# Selected configuration interaction with a rigorous bound on everything left out: 4 electrons in 5 orbitals of borirene

Borirene (C₂H₃B, SMILES B1C=C1, with its heavy atoms numbered from the left). Bond lengths in Å: B–C2, B–C3 1.48; C2–C3 1.35; B–H4 1.15. We keep 4 electrons in 5 localized RHF/cc-pVDZ orbitals, and freeze the other 16. Filled in the mean field: 1 = σ(B–H4), 2 = π(B–C2–C3). Empty: 3 = p(B), 4 = π*(C2–C3), 5 = σ*(B–H4). The exchange integrals (pq|pq) listed below are rounded up, to keep the repulsion positive.

H = Σ h_pq E_pq + ½ Σ (pq|rs) (E_pq E_rs − δ_qr E_ps), where E_pq = a†_p↑ a_q↑ + a†_p↓ a_q↓. It is defined by these rounded integrals, in millihartree, with h_pq = h_qp and (pq|rs) = (qp|rs) = (rs|pq). Any others are zero.
h11 = −1731, h22 = −1355, h33 = −1163, h44 = −964, h55 = −865, h15 = −40, h23 = −91
(11|11) = 638, (11|22) = 254, (11|33) = 397, (11|44) = 223, (11|55) = 612, (22|22) = 427, (22|33) = 355, (22|44) = 439, (22|55) = 271, (33|33) = 445, (33|44) = 331, (33|55) = 410, (44|44) = 499, (44|55) = 238, (55|55) = 634
(12|12) = 4, (13|13) = 38, (15|15) = 139, (23|23) = 61, (24|24) = 114, (25|25) = 4, (34|34) = 38, (35|35) = 30
(11|15) = −42, (11|23) = 70, (22|15) = 42, (22|23) = −38, (33|15) = 71, (33|23) = 50, (44|15) = 34, (44|23) = −74, (55|15) = −48, (55|23) = 71
(12|13) = 11, (12|25) = 3, (12|35) = 10, (13|25) = 9, (13|35) = 29, (15|23) = 17, (24|34) = −63, (25|35) = 9

Proved bounds are rounded outwards, and the gaps between them come from the printed numbers. Means, estimates and other approximate numbers below are rounded one at a time, so a list of them can miss its exact total in the last digit, and one that shows as zero may just be small.

Let E be the lowest energy of 4 electrons with total spin 0. Diagonalizing H among a few configurations gives an upper bound, and second-order perturbation theory estimates what the others add. The aim is to turn that estimate into a lower bound, without using any matrix element between two of the others. Write n1 = E_11, T12 = E_12 + E_21 and so on.

## A cheap bound that depends only on the occupations

Let δn = n − (2, 2, 0, 0, 0), and let X_pq be δn_p for p = q and T_pq for p < q. Let W = ½ Σ (pq|rs) X_pq X_rs, summed over p ≤ q and r ≤ s. Then H − W is a one-electron operator, which is h plus the mean field's Hartree potential, less its Hartree energy and the self-interaction ½ Σ (pr|rq) E_pq:
H − W = −4455 − 356.5 δn1 − 298 δn2 + 35 δn3 + 34.5 δn4 + 497.5 δn5 − 11 T15 − 11.5 T23
Completing the square on each T in W leaves a screened repulsion between the δn alone. Rounded, with its diagonal lowered until an exact Cholesky factorization shows that W − W′ is a sum of squares, it is
W′ = 264 δn1² + 191 δn2² + 189.5 δn3² + 193 δn4² + 258 δn5² + 322 δn1 δn2 + 366 δn1 δn3 + 333 δn1 δn4 + 499 δn1 δn5 + 364 δn2 δn3 + 372 δn2 δn4 + 342 δn2 δn5 + 368 δn3 δn4 + 381 δn3 δn5 + 352 δn4 δn5
Squaring a_p ± a_q and its adjoint shows that ±T_pq is at most n_p + n_q, at most 4 − n_p − n_q, and so at most 2. Bound each T in H − W by the first of these if the mean field puts fewer than two electrons in p and q, by the second if it puts more, and otherwise by 2. Then H ≥ M, where
M = −4500 − 356.5 δn1 − 298 δn2 + 35 δn3 + 34.5 δn4 + 497.5 δn5 + W′

From here on, write the occupations in a row, and measure energies from that of the mean-field determinant 22000, which is −4099. M is −401 there, so it is a poor bound by itself. But it is positive for most occupations, and only three of the 45 ways to occupy the orbitals with this spin have M ≤ 0:
22000: −401, 21100: −51.5, 21010: −56.5

## Completing the square on the coupling

Let P project on some chosen occupations, with all their spin couplings, and Q on the rest. Take an energy L below the M of all the rest, and let D = Q (M − L) Q and C = Q H P. Then
H − L = (D + C)† D⁻¹ (D + C) + Q (H − M) Q + [P (H − L) P − C† D⁻¹ C].
The first two terms are nonnegative, so E ≥ L whenever the small matrix in brackets is. That matrix is second-order perturbation theory, with M in its denominators in place of the true energies. In each round below, the matrix in brackets was checked to be positive in exact arithmetic, and the upper bound, which is the lowest eigenvalue of PHP rounded up, was checked too. We stop if the two bounds differ by less than 1 millihartree plus 12% of the upper bound's size. Start with P as the occupations just listed.

## Round 1

P has three states. The upper bound is 0.0, and the highest L that works is −60.6. The lowest eigenvector x of the matrix in brackets has its main weights of about 1.00 on 22000.
For the main occupations outside P, the table shows the length v of the part of Hx that has them, the mean energy H̄ of that part, and how much it lowers the energy of x in perturbation theory and in the bound. The table has up to ten of them, those for which its last column is largest.

| occupations | v | H̄ | M | v²/(H̄ − L) | v²/(M − L) |
| --- | --- | --- | --- | --- | --- |
| 20200 | 58.8 | 906 | 331 | 3.6 | 8.8 |
| 20020 | 115.6 | 738 | 312 | 16.7 | 35.9 |
| 20002 | 3.8 | 2349 | 1618 | 0.0 | 0.0 |
| 12001 | 1.8 | 1013 | 476 | 0.0 | 0.0 |
| 11101 | 28.8 | 1352 | 820.5 | 0.6 | 0.9 |
| 10201 | 0.4 | 1919 | 1198 | 0.0 | 0.0 |
| 02200 | 38.3 | 1233 | 732 | 1.1 | 1.9 |
| 02002 | 139.0 | 1796 | 1399 | 10.4 | 13.2 |
| 01102 | 2.5 | 2229 | 1738.5 | 0.0 | 0.0 |

Summed over everything outside P, with unrounded values, the energy of x is lowered by about 32.4 in perturbation theory and by 60.7 in the bound.
In the table, the difference is largest for 20200 and 20020, so move those into P.

## Round 2

P has five states. The upper bound is −20.5, and the highest L that works is −36.7. The lowest eigenvector x of the matrix in brackets has its main weights of about 0.98 on 22000 and 0.02 on 20020.

| occupations | v | H̄ | M | v²/(H̄ − L) | v²/(M − L) |
| --- | --- | --- | --- | --- | --- |
| 12001 | 1.7 | 1013 | 476 | 0.0 | 0.0 |
| 11101 | 28.1 | 1335 | 820.5 | 0.6 | 0.9 |
| 10201 | 2.8 | 1919 | 1198 | 0.0 | 0.0 |
| 10021 | 2.9 | 1747 | 1187 | 0.0 | 0.0 |
| 02200 | 37.5 | 1233 | 732 | 1.1 | 1.8 |
| 02002 | 137.3 | 1796 | 1399 | 10.3 | 13.1 |
| 01120 | 2.3 | 1956 | 1130.5 | 0.0 | 0.0 |
| 00220 | 5.5 | 2037 | 1417 | 0.0 | 0.0 |
| 00202 | 7.8 | 2702 | 2111 | 0.0 | 0.0 |
| 00022 | 20.3 | 2526 | 2108 | 0.2 | 0.2 |

Summed over everything outside P, with unrounded values, the energy of x is lowered by about 12.2 in perturbation theory and by 16.1 in the bound.
In the table, the difference is largest for 02200 and 02002, so move those into P.

## Round 3

P has seven states. The upper bound is −31.8, and the highest L that works is −33.3. The lowest eigenvector x of the matrix in brackets has its main weights of about 0.97 on 22000 and 0.02 on 20020.

Summed over everything outside P, with unrounded values, the energy of x is lowered by about 1.0 in perturbation theory and by 1.5 in the bound.
The two bounds are now close, so stop here.

## Result

So −4132.3 ≤ E ≤ −4130.8 is proved for this Hamiltonian. The window is 1.5 millihartree wide, against the 31.8 by which the upper bound lies below the mean-field determinant. Diagonalizing in floating point gives E ≈ −4131.9, which isn't part of the proof.

# The same method for 6 electrons in 5 orbitals of dimethylamine with its N–H7 bond stretched to 1.20 Å

Dimethylamine (C₂H₇N, SMILES CNC, with its heavy atoms numbered from the left), with its N–H7 bond stretched from 1.02 to 1.20 Å. Bond lengths in Å: N–C3 1.45. We keep 6 electrons in 5 localized RHF/cc-pVDZ orbitals, and freeze the other 20. Filled in the mean field: 1 = σ(N–C3), 2 = sp(N), 3 = σ(N–H7). Empty: 4 = σ*(N–H7), 5 = σ*(N–C3). The exchange integrals (pq|pq) listed below are rounded up, to keep the repulsion positive.

H = Σ h_pq E_pq + ½ Σ (pq|rs) (E_pq E_rs − δ_qr E_ps), where E_pq = a†_p↑ a_q↑ + a†_p↓ a_q↓. It is defined by these rounded integrals, in units of 5 millihartree, with h_pq = h_qp and (pq|rs) = (qp|rs) = (rs|pq). Any others are zero.
h11 = −695, h22 = −635, h33 = −638, h44 = −494, h55 = −472, h12 = −31, h13 = −38, h14 = −5, h15 = −102, h23 = −28, h24 = −5, h25 = −5, h34 = −109, h35 = −6, h45 = 2
(11|11) = 152, (11|22) = 104, (11|33) = 91, (11|44) = 89, (11|55) = 135, (22|22) = 145, (22|33) = 99, (22|44) = 99, (22|55) = 100, (33|33) = 136, (33|44) = 126, (33|55) = 86, (44|44) = 127, (44|55) = 85, (55|55) = 131
(12|12) = 8, (13|13) = 5, (14|14) = 5, (15|15) = 34, (23|23) = 7, (24|24) = 7, (25|25) = 6, (34|34) = 35, (35|35) = 4, (45|45) = 4
(11|12) = 3, (11|13) = 4, (11|15) = 11, (11|23) = −3, (11|24) = −4, (11|25) = 6, (11|34) = 26, (11|35) = 6, (22|12) = 8, (22|13) = 1, (22|14) = −2, (22|15) = 28, (22|23) = 6, (22|24) = 1, (22|25) = 1, (22|34) = 30, (22|35) = −2, (22|45) = −6, (33|12) = −2, (33|13) = 7, (33|14) = 6, (33|15) = 22, (33|23) = 5, (33|24) = 6, (33|25) = −3, (33|34) = 8, (33|35) = 1, (33|45) = 1, (44|13) = 4, (44|14) = 4, (44|15) = 23, (44|23) = 4, (44|24) = 5, (44|25) = −2, (44|34) = 5, (55|12) = 2, (55|13) = 2, (55|14) = −1, (55|15) = 5, (55|23) = −1, (55|24) = −2, (55|25) = 5, (55|34) = 25, (55|35) = 4, (55|45) = −1
(12|13) = −1, (12|14) = −2, (12|15) = 3, (12|23) = 1, (12|24) = −1, (12|25) = 5, (12|34) = 1, (12|45) = −1, (13|14) = 4, (13|15) = 3, (13|24) = 1, (13|34) = 2, (13|35) = 3, (13|45) = 3, (14|15) = 1, (14|23) = 1, (14|24) = 2, (14|25) = −1, (14|34) = −1, (14|35) = 3, (14|45) = 4, (15|23) = 1, (15|25) = −1, (15|34) = 12, (15|35) = −1, (15|45) = −2, (23|24) = 5, (23|25) = −1, (23|34) = 2, (23|35) = −1, (24|25) = −2, (24|34) = −1, (24|45) = 1, (25|35) = 1, (34|35) = 1, (34|45) = −2, (35|45) = 3

Let E be the lowest energy of 6 electrons with total spin 0.

## A cheap bound that depends only on the occupations

Let δn = n − (2, 2, 2, 0, 0), and let X_pq be δn_p for p = q and T_pq for p < q. Let W = ½ Σ (pq|rs) X_pq X_rs, summed over p ≤ q and r ≤ s. Then H − W is a one-electron operator, which is h plus the mean field's Hartree potential, less its Hartree energy and the self-interaction ½ Σ (pr|rq) E_pq:
H − W = −2458 − 103 δn1 − 25.5 δn2 − 79.5 δn3 + 45 δn4 + 80.5 δn5 − 19 T12 − 19 T13 + 1.5 T14 + 6 T15 − 17 T23 − 2 T24 − 1.5 T25 + 6.5 T34 + 1.5 T35 − 7.5 T45
Completing the square on each T in W leaves a screened repulsion between the δn alone. Rounded, with its diagonal lowered until an exact Cholesky factorization shows that W − W′ is a sum of squares, it is
W′ = 56.5 δn1² + 42.5 δn2² + 52.5 δn3² + 51 δn4² + 50.5 δn5² + 86 δn1 δn2 + 87 δn1 δn3 + 86 δn1 δn4 + 104 δn1 δn5 + 74 δn2 δn3 + 76 δn2 δn4 + 83 δn2 δn5 + 102 δn3 δn4 + 83 δn3 δn5 + 84 δn4 δn5
Squaring a_p ± a_q and its adjoint shows that ±T_pq is at most n_p + n_q, at most 4 − n_p − n_q, and so at most 2. Bound each T in H − W by the first of these if the mean field puts fewer than two electrons in p and q, by the second if it puts more, and otherwise by 2. Then H ≥ M, where
M = −2496 − 65 δn1 + 10.5 δn2 − 43.5 δn3 + 37.5 δn4 + 73 δn5 + W′

From here on, write the occupations in a row, and measure energies from that of the mean-field determinant 22200, which is −2367. M is −129 there, so it is a poor bound by itself. But it is positive for most occupations, and only eight of the 45 ways to occupy the orbitals with this spin have M ≤ 0:
22200: −129, 22110: −46.5, 21210: −84.5, 21201: −56.5, 21120: −4, 20220: −5, 20211: −2, 12210: −5

## Completing the square on the coupling

In each round below, the matrix in brackets was checked to be positive in exact arithmetic, and the upper bound, which is the lowest eigenvalue of PHP rounded up, was checked too. Start with P as the occupations just listed.

## Round 1

P has eight states. The upper bound is −0.33, and the highest L that works is −29.88. The lowest eigenvector x of the matrix in brackets has its main weights of about 0.99 on 22200.

| occupations | v | H̄ | M | v²/(H̄ − L) | v²/(M − L) |
| --- | --- | --- | --- | --- | --- |
| 22101 | 1.82 | 182.0 | 7.5 | 0.02 | 0.09 |
| 22020 | 36.56 | 271.0 | 39 | 4.44 | 19.41 |
| 22002 | 3.95 | 451.0 | 184 | 0.03 | 0.07 |
| 20202 | 6.04 | 338.0 | 36 | 0.10 | 0.55 |
| 12201 | 1.60 | 225.0 | 12 | 0.01 | 0.06 |
| 12111 | 21.70 | 383.6 | 96.5 | 1.14 | 3.73 |
| 11220 | 3.56 | 314.0 | 65.5 | 0.04 | 0.13 |
| 11211 | 2.38 | 307.4 | 57.5 | 0.02 | 0.06 |
| 02220 | 4.72 | 439.0 | 162 | 0.05 | 0.12 |
| 02202 | 33.91 | 395.0 | 159 | 2.71 | 6.09 |

Summed over everything outside P, with unrounded values, the energy of x is lowered by about 8.59 in perturbation theory and by 30.44 in the bound.
In the table, the difference is largest for 22020 and 02202, so move those into P.

## Round 2

P has ten states. The upper bound is −7.67, and the highest L that works is −12.88. The lowest eigenvector x of the matrix in brackets has its main weights of about 0.97 on 22200 and 0.02 on 22020.

| occupations | v | H̄ | M | v²/(H̄ − L) | v²/(M − L) |
| --- | --- | --- | --- | --- | --- |
| 22101 | 3.82 | 182.0 | 7.5 | 0.07 | 0.72 |
| 22011 | 2.98 | 321.0 | 94 | 0.03 | 0.08 |
| 20202 | 5.56 | 338.0 | 36 | 0.09 | 0.63 |
| 12201 | 3.33 | 225.0 | 12 | 0.05 | 0.45 |
| 12120 | 4.78 | 307.0 | 78.5 | 0.07 | 0.25 |
| 12111 | 17.41 | 375.6 | 96.5 | 0.78 | 2.77 |
| 12102 | 4.52 | 375.0 | 149.5 | 0.05 | 0.13 |
| 11220 | 2.70 | 314.0 | 65.5 | 0.02 | 0.09 |
| 11202 | 5.94 | 330.0 | 84.5 | 0.10 | 0.36 |
| 02022 | 7.24 | 670.0 | 335 | 0.08 | 0.15 |

Summed over everything outside P, with unrounded values, the energy of x is lowered by about 1.45 in perturbation theory and by 5.96 in the bound.
In the table, the difference is largest for 22101, 20202, 12201 and 12111, so move those into P.

## Round 3

P has 15 states. The upper bound is −8.60, and the highest L that works is −9.73. The lowest eigenvector x of the matrix in brackets has its main weights of about 0.97 on 22200 and 0.02 on 22020.

Summed over everything outside P, with unrounded values, the energy of x is lowered by about 0.42 in perturbation theory and by 1.25 in the bound.
The two bounds are now close, so stop here.

## Result

So −2376.73 ≤ E ≤ −2375.60 is proved for this Hamiltonian. The window is 1.13 wide (about 5.6 millihartree), against the 8.6 by which the upper bound lies below the mean-field determinant. Diagonalizing in floating point gives E ≈ −2375.98, which isn't part of the proof.

# The same method for 6 electrons in 5 orbitals of dimethylamine with its N–H7 bond stretched to 1.75 Å

Dimethylamine (C₂H₇N, SMILES CNC, with its heavy atoms numbered from the left), with its N–H7 bond stretched from 1.02 to 1.75 Å. Bond lengths in Å: N–C3 1.45. We keep 6 electrons in 5 localized RHF/cc-pVDZ orbitals, and freeze the other 20. Filled in the mean field: 1 = σ(N–C3), 2 = sp(N), 3 = σ(N–H7). Empty: 4 = σ*(N–H7), 5 = σ*(N–C3). The exchange integrals (pq|pq) listed below are rounded up, to keep the repulsion positive.

H = Σ h_pq E_pq + ½ Σ (pq|rs) (E_pq E_rs − δ_qr E_ps), where E_pq = a†_p↑ a_q↑ + a†_p↓ a_q↓. It is defined by these rounded integrals, in units of 5 millihartree, with h_pq = h_qp and (pq|rs) = (qp|rs) = (rs|pq). Any others are zero.
h11 = −678, h22 = −626, h33 = −503, h44 = −486, h55 = −450, h12 = −41, h13 = −14, h14 = −5, h15 = −93, h23 = −19, h24 = −7, h25 = −8, h34 = −121, h35 = −2, h45 = 1
(11|11) = 154, (11|22) = 104, (11|33) = 79, (11|44) = 88, (11|55) = 135, (22|22) = 152, (22|33) = 85, (22|44) = 97, (22|55) = 99, (33|33) = 99, (33|44) = 101, (33|55) = 73, (44|44) = 110, (44|55) = 82, (55|55) = 131
(12|12) = 7, (13|13) = 5, (14|14) = 6, (15|15) = 34, (23|23) = 6, (24|24) = 8, (25|25) = 7, (34|34) = 36, (35|35) = 3, (45|45) = 5
(11|12) = 3, (11|13) = −1, (11|14) = −1, (11|15) = 13, (11|23) = −2, (11|24) = −2, (11|25) = 7, (11|34) = 31, (11|35) = 4, (11|45) = −1, (22|12) = 7, (22|14) = −1, (22|15) = 28, (22|23) = 2, (22|24) = 1, (22|34) = 34, (22|35) = −2, (22|45) = −5, (33|12) = 1, (33|13) = 5, (33|14) = 4, (33|15) = 16, (33|23) = 5, (33|24) = 5, (33|25) = −1, (33|34) = 2, (33|45) = 1, (44|12) = 2, (44|13) = 4, (44|14) = 3, (44|15) = 22, (44|23) = 4, (44|24) = 4, (44|25) = −1, (44|34) = 8, (44|35) = −1, (55|12) = 2, (55|13) = −2, (55|14) = −1, (55|15) = 5, (55|23) = −1, (55|24) = −1, (55|25) = 6, (55|34) = 28, (55|35) = 4, (55|45) = −2
(12|13) = −1, (12|14) = −1, (12|15) = 3, (12|24) = −1, (12|25) = 5, (12|34) = 2, (12|45) = −1, (13|14) = 5, (13|15) = 3, (13|23) = 2, (13|24) = 3, (13|25) = −1, (13|34) = 1, (13|35) = 2, (13|45) = 3, (14|15) = 1, (14|23) = 2, (14|24) = 3, (14|25) = −1, (14|35) = 3, (14|45) = 4, (15|25) = −2, (15|34) = 12, (15|35) = −2, (15|45) = −1, (23|24) = 6, (23|25) = −1, (23|45) = 1, (24|25) = −2, (24|35) = 1, (24|45) = 2, (25|35) = 1, (34|35) = 1, (34|45) = −2, (35|45) = 3

Let E be the lowest energy of 6 electrons with total spin 0.

## A cheap bound that depends only on the occupations

Let δn = n − (2, 2, 2, 0, 0), and let X_pq be δn_p for p = q and T_pq for p < q. Let W = ½ Σ (pq|rs) X_pq X_rs, summed over p ≤ q and r ≤ s. Then H − W is a one-electron operator, which is h plus the mean field's Hartree potential, less its Hartree energy and the self-interaction ½ Σ (pr|rq) E_pq:
H − W = −2267 − 107 δn1 − 34 δn2 − 51.5 δn3 + 3.5 δn4 + 74 δn5 − 25.5 T12 − 7 T13 − 1.5 T14 + 6.5 T15 − 12.5 T23 − T24 − 1.5 T25 + T34 − 8 T45
Completing the square on each T in W leaves a screened repulsion between the δn alone. Rounded, with its diagonal lowered until an exact Cholesky factorization shows that W − W′ is a sum of squares, it is
W′ = 50 δn1² + 50.5 δn2² + 41.5 δn3² + 44.5 δn4² + 40.5 δn5² + 75 δn1 δn2 + 75 δn1 δn3 + 79 δn1 δn4 + 87 δn1 δn5 + 75 δn2 δn3 + 76 δn2 δn4 + 73 δn2 δn5 + 87 δn3 δn4 + 72 δn3 δn5 + 77 δn4 δn5
Squaring a_p ± a_q and its adjoint shows that ±T_pq is at most n_p + n_q, at most 4 − n_p − n_q, and so at most 2. Bound each T in H − W by the first of these if the mean field puts fewer than two electrons in p and q, by the second if it puts more, and otherwise by 2. Then H ≥ M, where
M = −2290 − 74.5 δn1 + 4 δn2 − 32 δn3 − 4.5 δn4 + 66 δn5 + W′

From here on, write the occupations in a row, and measure energies from that of the mean-field determinant 22200, which is −2173. M is −117 there, so it is a poor bound by itself. But it is positive for most occupations, and only twelve of the 45 ways to occupy the orbitals with this spin have M ≤ 0:
22200: −117, 22110: −90.5, 22101: −9, 22020: −66, 21210: −106.5, 21201: −37, 21120: −79, 21111: −6.5, 20220: −58, 12210: −31.5, 12120: −7, 11220: −12

## Completing the square on the coupling

In each round below, the matrix in brackets was checked to be positive in exact arithmetic, and the upper bound, which is the lowest eigenvalue of PHP rounded up, was checked too. Start with P as the occupations just listed.

## Round 1

P has 13 states. The upper bound is −10.24, and the highest L that works is −21.71. The lowest eigenvector x of the matrix in brackets has its main weights of about 0.94 on 22200 and 0.06 on 22020.

| occupations | v | H̄ | M | v²/(H̄ − L) | v²/(M − L) |
| --- | --- | --- | --- | --- | --- |
| 22011 | 6.02 | 207.0 | 18.5 | 0.16 | 0.90 |
| 20211 | 2.44 | 236.0 | 2.5 | 0.02 | 0.25 |
| 20202 | 6.63 | 359.0 | 79 | 0.12 | 0.44 |
| 12201 | 2.34 | 223.0 | 27 | 0.02 | 0.11 |
| 12111 | 17.61 | 299.7 | 54.5 | 0.96 | 4.07 |
| 12021 | 3.06 | 345.0 | 80 | 0.03 | 0.09 |
| 11211 | 2.13 | 254.5 | 37.5 | 0.02 | 0.08 |
| 02220 | 4.02 | 336.0 | 85 | 0.05 | 0.15 |
| 02202 | 32.79 | 393.0 | 178 | 2.59 | 5.38 |
| 02022 | 8.26 | 514.0 | 233 | 0.13 | 0.27 |

Summed over everything outside P, with unrounded values, the energy of x is lowered by about 4.18 in perturbation theory and by 11.97 in the bound.
In the table, the difference is largest for 22011, 12111 and 02202, so move those into P.

## Round 2

P has 17 states. The upper bound is −13.71, and the highest L that works is −16.47. The lowest eigenvector x of the matrix in brackets has its main weights of about 0.91 on 22200 and 0.07 on 22020.

| occupations | v | H̄ | M | v²/(H̄ − L) | v²/(M − L) |
| --- | --- | --- | --- | --- | --- |
| 21102 | 2.18 | 324.0 | 82 | 0.01 | 0.05 |
| 20211 | 3.45 | 236.0 | 2.5 | 0.05 | 0.63 |
| 20202 | 6.18 | 359.0 | 79 | 0.10 | 0.40 |
| 12201 | 3.77 | 223.0 | 27 | 0.06 | 0.33 |
| 12102 | 3.74 | 333.0 | 132 | 0.04 | 0.09 |
| 12021 | 3.98 | 345.0 | 80 | 0.04 | 0.16 |
| 11211 | 2.63 | 235.4 | 37.5 | 0.03 | 0.13 |
| 11202 | 6.71 | 334.0 | 103 | 0.13 | 0.38 |
| 02220 | 3.71 | 336.0 | 85 | 0.04 | 0.14 |
| 02022 | 13.30 | 514.0 | 233 | 0.33 | 0.71 |

Summed over everything outside P, with unrounded values, the energy of x is lowered by about 0.90 in perturbation theory and by 3.20 in the bound.
In the table, the difference is largest for 20211, 20202, 12201, 12021, 11202 and 02022, so move those into P.

## Round 3

P has 23 states. The upper bound is −14.34, and the highest L that works is −14.88. The lowest eigenvector x of the matrix in brackets has its main weights of about 0.92 on 22200 and 0.07 on 22020.

Summed over everything outside P, with unrounded values, the energy of x is lowered by about 0.18 in perturbation theory and by 0.58 in the bound.
The two bounds are now close, so stop here.

## Result

So −2187.88 ≤ E ≤ −2187.34 is proved for this Hamiltonian. The window is 0.54 wide (about 2.7 millihartree), against the 14.34 by which the upper bound lies below the mean-field determinant. Diagonalizing in floating point gives E ≈ −2187.52, which isn't part of the proof.